Free energy of the hard-core lattice gas on the NiAs net

The infinite NiAs net has sites A, B, C and D in each cell (x,y,z). The bonds are A–B, A–B(1,0,0), A–B(0,1,0), A–D(0,0,−1), A–D(1,0,−1), A–D(0,1,−1), B–C, B–C(1,0,0), B–C(0,1,0), C–D, C–D(−1,0,0), C–D(0,−1,0) and their translates, where a bare letter means cell 0. Each site holds n = 0 or 1 particles. The Boltzmann weight has a factor (1 − nᵢnⱼ) for each bond and (1/2)^nᵢ for each site. Z sums these weights on a box of N sites with free boundaries. Bound p = lim (ln Z)/N, which is −βf per site.

Bounds are rounded outwards (lower ones down, upper ones up), and the gaps between them come from the printed numbers.

Give the states 0, 1 independent probabilities (1, 0) on A and C; (2/3, 1/3) on B and D, which breaks no exclusion. By Gibbs–Bogoliubov, p is at least any state's entropy plus its mean log weight, here 0.3183 + (1/6) ln(1/2), so p ≥ 0.2027.

Order the sites by z, then y, then x, then letter, and write the weight as a product of one factor W per site, which depends on that site and on a few earlier ones, its shield. Summing over the last site turns its W into a number R(shield), and so on backwards, so each site multiplies Z by between min R and max R. Moving a positive factor from some sites in one W to their translates in another leaves p unchanged, and can make R more even. Each site is numbered 0, and its shield 1, 2, … is the first k of its list, but always includes those before the semicolon, with which it interacts.
A: D(0,1,−1), D(1,0,−1), D(0,0,−1); A(−1,0,0), A(1,−1,0), A(0,−1,0), D(1,−1,0), D(1,1,−1), B(1,−1,0), D(−1,0,0)
B: A, A(−1,0,0), A(0,−1,0); D(−1,0,0), D(1,−1,0), D(0,−1,0), B(−1,0,0), B(1,−1,0), B(0,−1,0), A(1,−1,0)
C: B, D(−1,0,0), B(−1,0,0), D(0,−1,0), B(0,−1,0); D(1,−1,0), B(1,−1,0), A, A(−1,0,0), A(1,−1,0)
D: C; D(1,−1,0), B, D(−1,0,0), D(0,−1,0), B(1,−1,0), A, A(−1,0,0), A(1,−1,0), D(2,−1,0)
States that break an exclusion within the shield cannot occur, and are left out.

With nothing moved, only the sites that interact with site 0 matter.
A: W = (1 − n₀n₁)(1 − n₀n₂)(1 − n₀n₃) · (1/2)^n₀, so R(000) = 1 + 1/2 = 3/2, and otherwise R = 1.
B: W = (1 − n₀n₁)(1 − n₀n₂)(1 − n₀n₃) · (1/2)^n₀, so R(000) = 1 + 1/2 = 3/2, and otherwise R = 1.
C: W = (1 − n₀n₁)(1 − n₀n₂)(1 − n₀n₃)(1 − n₀n₄)(1 − n₀n₅) · (1/2)^n₀, so R(00000) = 1 + 1/2 = 3/2, and otherwise R = 1.
D: W = (1 − n₀n₁) · (1/2)^n₀, so R(0) = 1 + 1/2 = 3/2, R(1) = 1.
Hence 1 × 1 × 1 × 1 ≤ e^(4p) ≤ 3/2 × 3/2 × 3/2 × 3/2, and 0.000 ≤ p ≤ 0.406.

At k = 1, move factors from 1 of A to 0 of D; 2 of A to 0 of D; 3 of A to 0 of D; 1 of B to 0 of A; 2 of B to 0 of A; 3 of B to 0 of A; 3 of C to 0 of B and 1 of D to 0 of C.
A: W = (1 − n₀n₁)(1 − n₀n₂)(1 − n₀n₃) · (1/2)^n₀ · (10/9)^(−3n₀ + n₁ + n₂ + n₃), so R(000) = 1 + 0.365 = 1.365, R(001) = R(010) = R(100) = 1.111, R(011) = R(101) = R(110) = 1.235, R(111) = 1.372.
B: W = (1 − n₀n₁)(1 − n₀n₂)(1 − n₀n₃) · (1/2)^n₀ · (10/9)^(n₁ + n₂ + n₃) · (8/11)^n₀, so R(000) = 1 + 4/11 = 15/11, R(001) = R(010) = R(100) = 10/9, R(011) = R(101) = R(110) = 100/81, R(111) = 1000/729.
C: W = (1 − n₀n₁)(1 − n₀n₂)(1 − n₀n₃)(1 − n₀n₄)(1 − n₀n₅) · (1/2)^n₀ · (11/8)^(−n₀ + n₃), so R(00000) = 1 + 4/11 = 15/11, R(00001) = R(00010) = R(00011) = R(01000) = R(01001) = R(01010) = R(01011) = R(10000) = R(10001) = R(10010) = R(10011) = R(11000) = R(11001) = R(11010) = R(11011) = 1, and otherwise R = 11/8.
D: W = (1 − n₀n₁) · (1/2)^n₀ · (9/10)^(3n₀) · (11/8)^n₁, so R(0) = 1 + 0.365 = 1.365, R(1) = 1.375.
Hence, rounding outwards, 1.111 × 10/9 × 1 × 1.364 ≤ e^(4p) ≤ 1.372 × 1000/729 × 11/8 × 1.375, and 0.130 ≤ p ≤ 0.318.

Next, arbitrary moved factors are optimized for each side separately, the lower one by a local search. The upper bound is then the Markov entropy decomposition, which replaces the entropy per site by that of a site given its shield. Gaps are relative to Δ ≈ 0.240, the midpoint of the best bounds.
k | shield states | p ≥ | p ≤ | gap/Δ | time
1 | 50 | 0.224 | 0.312 | 37% | 0.2 s
2 | 52 | 0.224 | 0.298 | 31% | 0.2 s
3 | 54 | 0.226 | 0.292 | 28% | 0.3 s
4 | 70 | 0.227 | 0.281 | 23% | 0.3 s
6 | 194 | 0.231 | 0.261 | 13% | 0.4 s
8 | 552 | 0.232 | 0.253 | 8.8% | 1 s
10 | 1,392 | 0.232 | 0.248 | 6.7% | 5 s

The Bethe approximation, 0.2393, is not excluded by the bounds. At k = 8, the upper bound is 0.406 with nothing moved, 0.312 with one-site factors, 0.262 with pairs, 0.254 with triples and 0.253 with four-site factors, as with all factors.

The local distribution that attains the k = 10 upper bound has, uncertified, ⟨nᵢ⟩ = 0.159, against 0.167 in the product state. With the weight (1/2)^(nᵢ) changed to w^(nᵢ), the bounds on p are these.
w | product state ≥ | k = 8 ≥ | k = 8 ≤
1/5 | 0.091 | 0.1287 | 0.1347
1/3 | 0.143 | 0.180 | 0.194
2/5 | 0.168 | 0.202 | 0.219
1/2 | 0.202 | 0.232 | 0.253
3/5 | 0.235 | 0.259 | 0.284
2/3 | 0.255 | 0.276 | 0.304
4/5 | 0.293 | 0.307 | 0.339